Is there a gap in a weighted Motzkin chain?

Each site of an infinite chain has the states |0⟩, |u⟩, |d⟩, and H = Σhᵢ, where hᵢ acts on 2 consecutive sites as P₁ + P₂ + P₃ + P₄, with orthogonal projectors on
P₁: |0u⟩ − 3|u0⟩
P₂: |d0⟩ − 3|0d⟩
P₃: |00⟩ − 3|ud⟩
P₄: |du⟩
Bound Δ, the infimum of the positive spectrum over all finite defects and domain walls between zero-energy states.

All bounds are rounded outwards (lower ones down, upper ones up). The percentage width comes from the printed bounds, as does the percentage after “at least”, which is rounded down.

The moves conserve the count N(u) − N(d). Up to period 3, the repeating patterns on which no term acts are u and d.

Upper bounds. H maps a finite defect in such patterns only to other shapes and positions of it, and any positive level among these is at least Δ (z is the Bloch phase per step, tried at ±1). A search of hundreds of defects for low levels gave these examples:
- …ddd uuu… cannot move. On it H = 1.
- …uuu 0 uuu… only hops, in steps of 1. On it 10H = 10 − 3z − 3z⁻¹. At z = 1 this is 2/5.
- …ddd 00 uuu… reaches more than 1000 shapes. Keeping 3, 10, 40, 200, 1000 of them, always adding the narrowest neighbour (widths up to 3, 4, 6, 13, 27), and minimizing ⟨H²⟩/⟨H⟩, which ignores zero modes, gives Δ ≤ 0.742, 0.196, 0.0729, 0.0722, 0.0722.

On 3 sites, h₁+h₂ splits the strings on which it acts into connected classes:
000 0ud u0d ud0: [[2,−3,0,−3], [−3,10,−3,0], [0,−3,18,−3], [−3,0,−3,10]]/10, eigenvalues 0, 1 (×2), 2
00u 0u0 u00 uud udu (and 1 more with this spectrum): [[2,−3,0,0,−3], [−3,10,−3,0,0], [0,−3,10,−3,0], [0,0,−3,9,0], [−3,0,0,0,19]]/10, characteristic polynomial (x − 1)(10000x⁴ − 40000x³ + 49100x² − 18200x + 729), eigenvalues 0.0454, 0.577, 1, 1.42, …
0uu u0u uu0 (and 1 more with this spectrum): [[1,−3,0], [−3,10,−3], [0,−3,9]]/10, eigenvalues 0, 7/10, 13/10
0du d0u du0: [[19,−3,0], [−3,2,−3], [0,−3,19]]/10, eigenvalues 1/10, 19/10, 2
duu (and 1 more with this spectrum): 1

Lower bounds. Let εₘ be the least nonzero level of m consecutive terms with open ends. Terms more than 1 apart commute, so their products are ≥ 0, and ‖h‖ ≤ 1. Squaring the block and adding its translates, as Knabe did, then gives Δ ≥ (mεₘ − 1)/(m − 1), which no length below makes positive. More flexibly, a semidefinite program makes Σᵢⱼhᵢhⱼ/(m − |i − j|) − γΣhᵢ/m + Y⊗1 − 1⊗Y ≥ 0 on the block, where Y acts on the excited states of m − 1 terms, within each class of strings that they connect. Over all translates Y cancels and only distant products are missing, so H² ≥ γH and Δ ≥ γ.
m | largest matrix | εₘ ≥ | in the class of | unknowns in Y | γ | seconds
2 | 5 | 0.0454 | 00u | 4 | fails (≈ −0.91) | 0.03
3 | 12 | 0.00566 | 0000 | 50 | fails (≈ −0.13) | 0.06
4 | 30 | 0.0114 | 00000 | 371 | 0.0240 | 0.3
5 | 76 | 0.0167 | 000000 | 2625 | 0.0455 | 8
6 | 196 | 0.0220 | 0000000 | – | not run | 0.2

What mattered at m = 4. Each version of that inequality is limited by a worst block state (uncertified), whose products at distance 0, 1, … add up to about the best γ, in units of its energy.
version | % of its energy in the leading parts of h | products by distance | γ
Y = 0 | P₃: 50, P₄: 49, the rest: 1 | 1.000, −1.273, ≈0, ≈0 | none
no products beyond distance 1 | P₄: 51, P₃: 45, P₁: 2, P₂: 2 | 1.000, −1.380 | none
full | P₄: 58, P₃: 38, P₁: 2, P₂: 2 | 1.0000, −1.2837, 0.2953, 0.0126 | 0.0240

So 0.0455 ≤ Δ ≤ 0.0722, a width of 37% of the upper bound. The level ε₆ ≤ 0.0221, with 4, 20, 26, 26, 20, 4% of its energy on successive terms, lies at least 51% below Δ: the ends put it inside the bulk gap.